Closed walks for free fermions on an infinite decorated chain of three sites per cell

Each site has one fermion mode, and the number of particles is free. H is the sum of h over all shifts of the site numbers by multiples of 3. Enclose the ground-state energy per cell, e₀, for
  (a) h = (−3c₁†c₂ − 3c₁†c₄ − c₁†c₅ − 3c₂†c₃ − 2c₃†c₄ + h.c.) + 2c₂†c₂ + 2c₃†c₃
  (b) h = (−c₁†c₂ − c₁†c₄ − c₁†c₅ − c₂†c₃ − c₃†c₄ + h.c.) + 2c₂†c₂
  (c) h = (−c₁†c₂ − c₁†c₄ + c₁†c₅ − c₂†c₃ − c₃†c₄ + h.c.) − c₁†c₁ − c₂†c₂ + c₃†c₃

Bounds, including intermediate ones, are rounded outwards (lower ones down, upper ones up). Percentages come from the rounded numbers as printed.

(a) Let T be the one-particle matrix, with traces per cell. Filling its negative levels gives e₀ = (tr T − S)/2, with S = tr |T|. S is bounded through the traces of powers of T, which are sums over closed walks. Here tr T = 4. Applied to each site's unit vector, T, T² and T³ give the nonzero amplitudes (with × marking repeats)
  site 1: {−3 ×3, −2, −1}, {−4, −3, 3 ×4, 6, 7, 9 ×2, 15 ×2, 32}, {−177 ×2, −150, −117, −45, −36, −33, −27 ×2, −24 ×3, −18, −9 ×2, −8, 6, 24, 33}
  site 2: {−3 ×2, −1, 2}, {−12, −3, 2, 3 ×3, 6, 7, 15, 23}, {−150, −123, −45, −36 ×3, −24, −15 ×2, −10, −9 ×2, −6, 9, 24, 84}
  site 3: {−3, −2, 2}, {−12, −4, 2, 3, 6 ×2, 15, 17}, {−123, −117, −33, −30 ×2, −18, −10, −9 ×2, −6 ×3, 6, 9, 33, 78}
Their squared norms add up to tr T² = 32 + 23 + 17 = 72, tr T⁴ = 1782 + 1023 + 759 = 3564 and tr T⁶ = 108694 + 52579 + 39691 = 200964. By Hölder's inequality, √((tr T²)³/tr T⁴) ≤ S ≤ √(n tr T²) for n sites. That is √(72³/3564) ≤ S ≤ √(3·72), or 10.2336 ≤ S ≤ 14.6970.

By the rows' sums of absolute values, every level has a size x between 0 and 12. Sum over the levels a polynomial that is nonnegative there, and whose only odd power is x:
  (2x − 9)²(12 − x)(x + 21) = −4x⁴ + 1251x² − 9801x + 20412, so S ≤ (−4·3564 + 1251·72 + 20412·3)/9801 = 1692/121 ≤ 13.9835
  (x² − 10x + 18)²(x² + 20x + 118) = x⁶ − 146x⁴ + 9172x² − 36000x + 38232, so S ≤ (200964 − 146·3564 + 9172·72 + 38232·3)/36000 = 1519/120 ≤ 12.6584
Finally, e₀ = (4 − S)/2.

Hence −4.3292 ≤ e₀ ≤ −3.1168, a gap of 24% of the upper bound's depth below the spectrum's mean (at 2). A grid of wavevectors gives −4.028 (uncertified).

(b) Here tr T = 2. Applied to each site's unit vector, T, T² and T³ give the nonzero amplitudes
  site 1: {−1 ×5}, {−1 ×2, 1 ×7, 2 ×2, 5}, {−10, −9, −8 ×2, −7, −3 ×2, −2, −1 ×6, 2}
  site 2: {−1 ×3, 2}, {−2, −1 ×2, 1 ×5, 2, 7}, {−10, −9 ×2, −2 ×3, −1 ×3, 1 ×3, 2, 18}
  site 3: {−1 ×2}, {−2, 1 ×4, 2 ×2}, {−9, −7, −2 ×2, −1 ×7, 1, 2}
So tr T² = 5 + 7 + 2 = 14, tr T⁴ = 42 + 64 + 16 = 122 and tr T⁶ = 390 + 608 + 150 = 1148. By Hölder's inequality, √(14³/122) ≤ S ≤ √(3·14), or 4.7425 ≤ S ≤ 6.4808.

Now x ≤ 5:
  (x − 2)²(5 − x)(x + 9) = −x⁴ + 57x² − 196x + 180, so S ≤ (−122 + 57·14 + 180·3)/196 = 304/49 ≤ 6.2041
  (x² − 4x + 3)²(x² + 8x + 19) = x⁶ − 23x⁴ + 235x² − 384x + 171, so S ≤ (1148 − 23·122 + 235·14 + 171·3)/384 = 715/128 ≤ 5.5860
  x(x − 3)²(5 − x)(11x² + 121x + 384) = −11x⁶ + 518x⁴ − 9531x² + 17280x, so S ≥ (11·1148 − 518·122 + 9531·14)/17280 ≥ 4.7954
Finally, e₀ = (2 − S)/2.

Hence −1.7930 ≤ e₀ ≤ −1.3977, a gap of 16% of the upper bound's depth below the spectrum's mean (at 1). A grid of wavevectors gives −1.663.

(c) Here tr T = −1. Applied to each site's unit vector, T, T² and T³ give the nonzero amplitudes
  site 1: {−1 ×5, 1}, {−1 ×3, 1 ×6, 2 ×2, 6}, {−10 ×3, −8 ×2, −2 ×2, −1 ×4, 1 ×3, 7}
  site 2: {−1 ×3, 1}, {−1 ×5, 1 ×2, 2, 4}, {−8, −6 ×2, −2 ×2, 1 ×5, 2 ×2, 7}
  site 3: {−1 ×2, 1}, {−1 ×2, 1 ×2, 2, 3}, {−8, −6, −2 ×2, −1 ×2, 1 ×6, 3}
So tr T² = 6 + 4 + 3 = 13, tr T⁴ = 53 + 27 + 17 = 97 and tr T⁶ = 492 + 206 + 125 = 823. By Hölder's inequality, √(13³/97) ≤ S ≤ √(3·13), or 4.7591 ≤ S ≤ 6.2450.

Now x ≤ 6:
  (x − 2)²(6 − x)(x + 10) = −x⁴ + 72x² − 256x + 240, so S ≤ (−97 + 72·13 + 240·3)/256 = 1559/256 ≤ 6.0899
  (x² − 4x + 3)²(x² + 8x + 19) = x⁶ − 23x⁴ + 235x² − 384x + 171, so S ≤ (823 − 23·97 + 235·13 + 171·3)/384 = 45/8 = 5.625
Finally, e₀ = (−1 − S)/2.

Hence −3.3125 ≤ e₀ ≤ −2.8795, a gap of 18% of the upper bound's depth below the spectrum's mean (at −1/2). A grid of wavevectors gives −3.177.